A particle in a polyiamond of 34 triangles

·· ·· ▲A ·· ▲B ▼C ▲D ·· ··
▼E ▲F ▼G ▲H ▼I ▲J ▼K ▲L ··
▲M ▼N ▲O ▼P ▲Q ▼R ▲S ▼T ··
▼U ▲V ▼W ▲X ▼Y ▲Z ▼a ▲b ▼c
·· ▼d ·· ▼e ▲f ▼g ▲h ·· ··

These equilateral triangles of side 1 are joined along their common edges. Bound the lowest eigenvalue λ₁ of the continuum −∇² with hard walls. How much must be known about the higher levels?

Bounds are rounded outwards (lower ones down, upper ones up), and the tabulated levels μ are rounded down and Ritz values up. Gaps come from the printed bounds.

The area is 17√3/2, so Faber–Krahn gives λ₁ ≥ 1.234. Along the three lattice directions, chord lengths ℓ are at most (5, 5, 4) in H, P, W, Y and Z; (5, 4, 4) in I, O, Q, X and a; (4, 4, 4) in J, R and S. Each chord costs at least π²/ℓ², |∇ψ|² is 2/3 of the three squared derivatives' sum, and no triangle, listed or not, has a smaller Σ1/ℓ² than the first, so λ₁ ≥ (2π²/3)(1/25 + 1/25 + 1/16) ≥ 0.9376.

Crouzeix–Raviart functions are linear on each triangle and match only at edge midpoints. Their lowest level μ obeys μu = 16u − 4s, where s sums u over the other edges of an edge's two triangles. By Collatz–Wielandt, the largest s/u for any positive u on the 41 inner edges bounds μ from below:

edge | u | s | s/u ≤
AG | 28 | 43 + 60 = 103 | 3.679
BC | 14 | 40 + 11 = 51 | 3.643
BI | 40 | 14 + 67 + 63 = 144 | 3.600
CD | 11 | 14 + 24 = 38 | 3.455
DK | 24 | 11 + 51 + 26 = 88 | 3.667
EF | 24 | 43 + 45 = 88 | 3.667
FG | 43 | 28 + 24 + 45 + 60 = 157 | 3.652
FN | 45 | 24 + 43 + 34 + 64 = 165 | 3.667
GH | 60 | 28 + 43 + 67 + 83 = 221 | 3.684
HI | 67 | 40 + 60 + 83 + 63 = 246 | 3.672
HP | 83 | 60 + 67 + 85 + 94 = 306 | 3.687
IJ | 63 | 40 + 67 + 51 + 74 = 232 | 3.683
JK | 51 | 24 + 63 + 74 + 26 = 187 | 3.667
JR | 74 | 63 + 51 + 89 + 69 = 272 | 3.676
KL | 26 | 24 + 51 + 18 = 93 | 3.577
LT | 18 | 26 + 38 = 64 | 3.556
MN | 34 | 45 + 16 + 64 = 125 | 3.677
MU | 16 | 34 + 24 = 58 | 3.625
NO | 64 | 45 + 34 + 85 + 72 = 236 | 3.688
OP | 85 | 83 + 64 + 72 + 94 = 313 | 3.683
OW | 72 | 64 + 85 + 50 + 65 = 264 | 3.667
PQ | 94 | 83 + 85 + 89 + 89 = 346 | 3.681
QR | 89 | 74 + 94 + 89 + 69 = 326 | 3.663
QY | 89 | 94 + 89 + 73 + 72 = 328 | 3.686
RS | 69 | 74 + 89 + 38 + 53 = 254 | 3.682
ST | 38 | 18 + 69 + 53 = 140 | 3.685
Sa | 53 | 69 + 38 + 56 + 32 = 195 | 3.680
UV | 24 | 16 + 50 + 21 = 87 | 3.625
VW | 50 | 72 + 24 + 21 + 65 = 182 | 3.640
Vd | 21 | 24 + 50 = 74 | 3.524
WX | 65 | 72 + 50 + 73 + 43 = 238 | 3.662
XY | 73 | 89 + 65 + 43 + 72 = 269 | 3.685
Xe | 43 | 65 + 73 + 18 = 156 | 3.628
YZ | 72 | 89 + 73 + 56 + 47 = 265 | 3.681
Za | 56 | 53 + 72 + 47 + 32 = 204 | 3.643
Zg | 47 | 72 + 56 + 23 + 19 = 170 | 3.618
ab | 32 | 53 + 56 + 9 = 118 | 3.688
bc | 9 | 32 | 3.556
ef | 18 | 43 + 23 = 66 | 3.667
fg | 23 | 47 + 18 + 19 = 84 | 3.653
gh | 19 | 47 + 23 = 70 | 3.685

So μ ≥ 16 − 4×59/16 = 5/4, from NO and ab. Liu's bound 1/λ₁ ≤ 1/μ + (0.1893h)² allows for what such functions miss on triangles of side h. With h = 1 it gives λ₁ ≥ 1.196. From above, take a continuous piecewise linear ψ with these values on the lattice with h = 1/2, where dots lie on the wall:

             ·       ·   ·   ·
           ·   ·   ·   3   3   ·
 ·   ·   ·   3   ·   6   7   5   ·
   ·   2   6   9  11  12  10   5   ·
     ·   7  12  15  16  15  10   4   ·
   ·   5  11  16  18  17  13   7   ·
 ·   3   8  13  16  17  14   8   ·   ·   ·
   ·   4   7  10  13  13   8   3   1   ·
     ·   2   ·   7   9   7   ·   ·   ·
       ·   ·   ·   4   4   2   ·
         ·       ·   ·   ·   ·   ·

With Σψ² = 4739 and Σψψ′ = 12767 over neighbouring pairs, λ₁ ≤ 32(14217 − 12767)/(14217 + 12767) ≤ 1.720. On finer meshes, the same two methods give:

h | edges | μ | lower | upper | gap/upper | time
1/2 | 184 | 1.462 | 1.443 | 1.709 | 16% | 10 ms
1/4 | 776 | 1.5237 | 1.518 | 1.620 | 6.3% | 20 ms
1/8 | 3184 | 1.549 | 1.547 | 1.589 | 2.6% | 50 ms
1/16 | 12896 | 1.560 | 1.559 | 1.577 | 1.1% | 0.6 s (also bounding λ₂ to λ₅)

The finest mesh also proves λ₂ ≥ ρ = 3.54. For a normalized trial state u of energy Λ < ρ and a field σ with div σ = −Λu, let η² = ∫|σ − ∇u|². Lehmann–Goerisch gives 1/λ₁ ≤ 1/Λ + ρη²/(Λ²(ρ − Λ)).

degree | triangles | η² | lower | upper Λ | gap/upper | time
2 | 136 | 0.0317 | 1.534 | 1.590 | 3.5% | 20 ms
4 | 136 | 0.0082 | 1.558 | 1.573 | 0.95% | 20 ms
2 | 272, graded | 0.00413 | 1.5640 | 1.571491 | 0.48% | 20 ms
4 | 408, graded | 3.83×10⁻⁵ | 1.567863 | 1.5679326 | 0.0044% | 50 ms

Keep degree 4 without grading, whose lowest Ritz values are 1.573, 3.557, 4.024 and 6.389. With n states, ρ must bound level n + 1 and exceed the n-th of these.

n | source of ρ | ρ | λ₁ ≥ | gap/1.573
1 | two equal discs (Krahn–Szegő) | 2.46 | 1.550 | 1.5%
1 | h = 1/2 | 3.28 | 1.557 | 1.0%
1 | h = 1/4 | 3.46 | 1.558 | 0.95%
1 | h = 1/16 | 3.54 | 1.558 | 0.95%
2 | h = 1/16 | 3.98 | 1.559 | 0.89%
4 | h = 1/16 | 6.81 | 1.562 | 0.70%